30 strictly correlated electrons in an exponential cloud with a dome-shaped core

In continuous three-dimensional space, 30 electrons have a density ρ that is the sum of a part ∝ √(1 − r²/4) for r < 2, holding 1, and a part ∝ exp(−0.4r), holding 29. Pairs at distance d repel with w = 1/d. V is the least mean repulsion of any plan, a joint distribution of the 30 positions with density ρ.

Bounds on V are rounded outwards (lower ones down, upper ones up), and percentages come from the printed numbers unless stated otherwise. Each ⟨1/r⟩_k is rounded up.

A simple plan puts electron k in the k-th concentric shell of unit charge, in a random direction. By Newton's theorem it sees the inner ones as central charges, so V ≤ Σ(k − 1)⟨1/r⟩_k ≤ 1·0.625 + 2·0.485 + 3·0.390 + 4·0.334 + 5·0.297 + 6·0.268 + 7·0.246 + 8·0.228 + 9·0.212 + 10·0.199 + 11·0.187 + 12·0.177 + 13·0.167 + 14·0.158 + 15·0.150 + 16·0.143 + 17·0.135 + 18·0.129 + 19·0.122 + 20·0.116 + 21·0.110 + 22·0.104 + 23·0.0977 + 24·0.0917 + 25·0.0857 + 26·0.0793 + 27·0.0723 + 28·0.0639 + 29·0.0505 ≤ 55.5.

Upper bounds. The mean number N(r) within r is 1, 2, … at r = 1.37, 1.83, 2.34, 2.80, 3.20, 3.56, 3.91, 4.24, 4.56, 4.88, 5.20, 5.52, 5.84, 6.17, 6.51, 6.86, 7.23, 7.61, 8.01, 8.43, 8.89, 9.39, 9.94, 10.6, 11.3, 12.1, 13.2, 14.6, 17.0. Cut ρ into 3000 thin shells of equal weight, deal them into 100 equally likely configurations, optimize each one's angles and rotate it at random. Placing electrons at N(r) = t, 1 + t, 2 + t, … for 0 < t < 1 gives V ≤ 50.559, the zigzag t, 2 − t, 2 + t, 4 − t, 4 + t, … gives 50.530, and annealing the deal gives 50.508 (27 s).

Lower bounds. Suppose w ≥ g = u(r) + u(r′) + Σ_{l≤L} K_l(r, r′) P_l(cos θ) at all radii and mutual angles θ, where each kernel K_l is positive semidefinite. Summed over all pairs and self-pairs, its term is a sum of squared multipole moments, which average at least those of ρ (zero for l > 0). So V ≥ 29∫ρu + ½∬ρρK₀ − ½Σ∫ρK_l(r, r). A semidefinite program finds g in 22 radial splines, and interval arithmetic checks it everywhere, lowering it slightly where needed. Gaps to the best plan are relative to its repulsion:
L | unknowns | V ≥ | gap | time | g at r = r′ = 6.5
0 | 253 | 36.361 | 28% | 5 s | 0.0769
1 | 506 | 46.946 | 7.1% | 11 s | 0.1086 + 0.0497 cos θ
2 | 759 | 49.145 | 2.7% | 14 s | 0.1188 + 0.0650 cos θ + 0.0231 P₂
3 | 1012 | 50.125 | 0.76% | 16 s | 0.1258 + 0.0777 cos θ + 0.0384 P₂ + 0.0146 P₃
4 | 1265 | 50.378 | 0.26% | 20 s | 0.1293 + 0.0851 cos θ + 0.0482 P₂ + 0.0227 P₃ + 0.0071 P₄
6 | 1771 | 50.455 | 0.10% | 37 s | 0.1316 + 0.0899 cos θ + 0.0547 P₂ + 0.0291 P₃ + 0.0122 P₄ + 0.0037 P₅ + 0.0002 P₆
8 | 2277 | 50.459 | 0.097% | 50 s | 0.1315 + 0.0899 cos θ + 0.0548 P₂ + 0.0291 P₃ + 0.0122 P₄ + 0.0036 P₅ + 0.0001 P₆ + 0.0001 P₇ + 0.0001 P₈

So 50.459 ≤ V ≤ 50.508. What follows is uncertified. In the best plan, multipole fluctuations account for 3% of the unrounded gap (l = 1), 3% (l = 2), 4% (l = 3), 3% (l = 4), 3% (l = 5) and 3% (l = 6). The rest is any other l, w − g on the plan's pairs, and discretization.

The bound's derivative approximates the Kantorovich potential v = δV/δρ; a trap −v would balance the repulsion. The last three columns are averages over the best plan, for an electron at r and for the count within r:
r | N(r) | ρ | v − v(22) | r² × outward force | distance to nearest neighbour | count's variance
0.76 | 0.20 | 0.10 | 4.32 | 0.13 | 2.5 | 0.2
1.1 | 0.55 | 0.090 | 4.23 | 0.37 | 2.5 | 0.2
2.7 | 3.77 | 0.025 | 3.61 | 3.03 | 2.9 | 0.4
3.9 | 6.98 | 0.016 | 3.12 | 6.03 | 3.5 | 1.1
4.9 | 10.06 | 0.010 | 2.74 | 8.76 | 3.9 | 0.4
6 | 13.48 | 0.0067 | 2.36 | 11.78 | 4.5 | 1.1
7.1 | 16.66 | 0.0043 | 2.02 | 14.61 | 5.1 | 0.8
8.3 | 19.69 | 0.0027 | 1.70 | 17.31 | 5.6 | 1.5
9.9 | 22.92 | 0.0014 | 1.34 | 20.11 | 6.6 | 0.6
12 | 25.87 | 0.00061 | 0.958 | 22.73 | 8.1 | 0.8
19 | 29.46 | 3.7×10⁻⁵ | 0.195 | 26.73 | 13 | 0.3
22 | 29.79 | 1.1×10⁻⁵ | 0 | 27.36 | 16 | 0.2

How closely the rounded series for g follow w at r = r′ = 6.5:
θ | w | L = 1 | L = 2 | L = 4 | L = 8
15° | 0.5893 | 0.1566 | 0.2024 | 0.2780 | 0.3014
30° | 0.2972 | 0.1516 | 0.1895 | 0.2407 | 0.2524
45° | 0.2010 | 0.1437 | 0.1705 | 0.1946 | 0.1973
60° | 0.1538 | 0.1335 | 0.1484 | 0.1538 | 0.1537
75° | 0.1264 | 0.1215 | 0.1264 | 0.1253 | 0.1258
90° | 0.1088 | 0.1086 | 0.1073 | 0.1079 | 0.1087
105° | 0.0970 | 0.0957 | 0.0927 | 0.0969 | 0.0969
120° | 0.0888 | 0.0838 | 0.0834 | 0.0886 | 0.0886
150° | 0.0796 | 0.0656 | 0.0769 | 0.0785 | 0.0795
180° | 0.0769 | 0.0589 | 0.0769 | 0.0768 | 0.0760

Each program's dual is a relaxed pair distribution. In any plan 30 + 2⟨Σ_{i<j} P_l(cos θ)⟩ is a mean square, but these distributions need to keep it nonnegative only for l ≤ L:
l | L = 1 | L = 2 | L = 4 | L = 8 | plan
1 | 0.3 | 0.1 | 0.2 | 0.2 | 0.1
2 | −397 | 1.4 | 0.6 | 0.7 | 0.8
3 | 72 | −403 | 4 | 4 | 4
4 | 340 | 301 | 7 | 6 | 7
5 | −21 | 15 | −171 | 17 | 16
6 | −216 | 289 | 201 | 21 | 30